Certified bond orders and spin densities of a seven-site cluster with 13 bonds in the Hubbard model

The seven sites have one orbital each, and the 13 bonds are 1–2–3–4–5, 1–4, 1–5, 1–6, 1–7, 2–4, 2–5, 3–5, 4–6 and 4–7. The Hamiltonian is H = −t Σ hᵢⱼ + U Σ nᵢ↑nᵢ↓, where hᵢⱼ = Σσ (c†ᵢσ cⱼσ + h.c.) hops along a bond. Here t = −1 and U = 2, so energies are in units of |t|.

Consider the lowest state of this finite lattice model with seven electrons and total spin S = Sᶻ = 1/2, or the equal mixture if there are several. We bound its expectation values of 12 local operators X, such as h₂₄, Sᶻ₆, n₃↑n₃↓ and S₂·S₅. A bond's order is ⟨hᵢⱼ⟩/2.

Bounds are rounded outwards (lower ones down, upper ones up, after a tiny safety margin that can shift even round values). Ratios and percentages come from the printed numbers.

The one-electron levels are −2.156, −1.565, −1, −0.413, 0, 1.057 and 4.076, so seven free electrons leave an open shell, with one in the orbital at −0.413. Site by site, the frontier orbital is (0.50, 0.32, −0.54, −0.41, 0.32, −0.21, −0.21) at −0.413. A Lanczos vector of spin 1/2 over 1225 determinants shows that the lowest doublet has ⟨H⟩ ≤ −6.5606, against −6.1793 for the best determinant found, a correlation energy of 0.3813. So that doublet's ⟨X⟩ lies between the least and greatest values over all moments that obey its ceiling on ⟨H⟩, make ⟨A†B⟩ a positive semidefinite matrix, and have ⟨A†Z⟩ = 0 for Z = Σnᵢ − 7 and the total Sᶻ − 1/2 and S⁺. They are also invariant under the four permutations of the sites that preserve H. A and B run over 1, cᵢσ, nᵢ, nᵢ↑nᵢ↓, cᵢ↑cᵢ↓ and the spins Sᵢ and the families below, together with adjoints, spin-rotated images and i ↔ j.

level | added | moments | ⟨H⟩ ≥ | room under the ceiling | room/correlation energy | seconds for all X
1 | nᵢ↓cᵢ↑ on the 7 sites | 233 | −7.2360 | 0.6754 | 177% | 2.1
2 | Sᶻᵢcⱼ↑ + S⁻ᵢcⱼ↓ on the 13 bonds | 695 | −6.7457 | 0.1851 | 49% | 13
3 | Sᶻᵢcₖ↑ + S⁻ᵢcₖ↓ on the 8 pairs i, k two bonds apart; nᵢcⱼ↑ on the 13 bonds; c†ᵢσ cⱼσ′ and cᵢσ cⱼσ′ on the 13 bonds | 1980 | −6.6102 | 0.0496 | 13% | 160
4 | stationarity conditions, ⟨[H, A†B]⟩ = 0, true of any eigenstate, for A and B of the form cᵢ↑ or nᵢ↓cᵢ↑ | 2008 | −6.6059 | 0.0453 | 12% | 180

Each end of each interval on ⟨X⟩ has its own verified certificate.

X | free electrons | level 1 | level 2 | level 3 | level 4 | symmetry-averaged trial state
h₁₂ | −0.582 | [−1.15, 0.12] | [−0.96, −0.30] | [−0.869, −0.529] | [−0.793, −0.596] | −0.754
h₁₄ | −0.642 | [−1.44, 0.50] | [−1.03, 0.14] | [−0.592, 0.011] | [−0.510, −0.140] | −0.187
h₁₆ | −0.839 | [−1.29, −0.07] | [−1.06, −0.38] | [−0.923, −0.563] | [−0.825, −0.662] | −0.733
h₂₄ | −0.418 | [−0.99, 0.38] | [−0.58, 0.13] | [−0.371, −0.007] | [−0.289, −0.113] | −0.158
h₂₅ | −1.292 | [−1.83, 0.45] | [−1.71, −0.18] | [−1.598, −0.838] | [−1.519, −0.902] | −1.463
h₂₄ − h₂₅ | 0.874 | [−1.15, 1.93] | [−0.28, 1.71] | [0.544, 1.516] | [0.637, 1.385] | 1.305
Sᶻ₄ | 0.085 | [−0.24, 0.42] | [−0.13, 0.25] | [−0.092, 0.103] | [−0.077, 0.079] | −0.046
Sᶻ₆ | 0.023 | [−0.24, 0.35] | [−0.16, 0.33] | [0.075, 0.298] | [0.087, 0.288] | 0.280
n₂↑n₂↓ | 0.456 | [−0.01, 0.48] | [0.04, 0.41] | [0.157, 0.342] | [0.178, 0.314] | 0.282
n₃↑n₃↓ | 0.235 | [−0.01, 0.60] | [0.00, 0.34] | [0.032, 0.193] | [0.069, 0.158] | 0.085
S₁·S₄ | −0.023 | [−0.67, 0.67] | [−0.17, 0.13] | [−0.045, 0.091] | [−0.034, 0.082] | 0.041
S₂·S₅ | −0.153 | [−0.72, 0.72] | [−0.52, 0.14] | [−0.430, −0.122] | [−0.381, −0.136] | −0.341

Level 3 proves that ⟨h₂₄⟩ > ⟨h₂₅⟩ and that the interaction lowers ⟨n₃↑n₃↓⟩. No level proves that the interaction lowers ⟨S₂·S₅⟩ or that the spin density on site 4 is negative, as in the trial state. Subtracting level 4's intervals of h₂₄ and h₂₅ would give [0.613, 1.406], 1.06 times as wide as bounding the difference itself. Stationarity narrows the intervals by 10% for Sᶻ₆ up to 55% for h₁₆.

A worse trial state raises the ceiling. At level 3 the interval for h₂₅ then grows like this:

ceiling raised by | room | interval | width/√room
0 | 0.0496 | [−1.598, −0.838] | 3.4
0.05 | 0.0996 | [−1.666, −0.588] | 3.4
0.1 | 0.1496 | [−1.712, −0.393] | 3.4
0.7 | 0.7496 | [−1.933, 0.504] | 2.8

From the first row to the third, the width goes as the room to the power 0.50, near the ½ expected if the least energy at fixed ⟨X⟩ is quadratic in ⟨X⟩.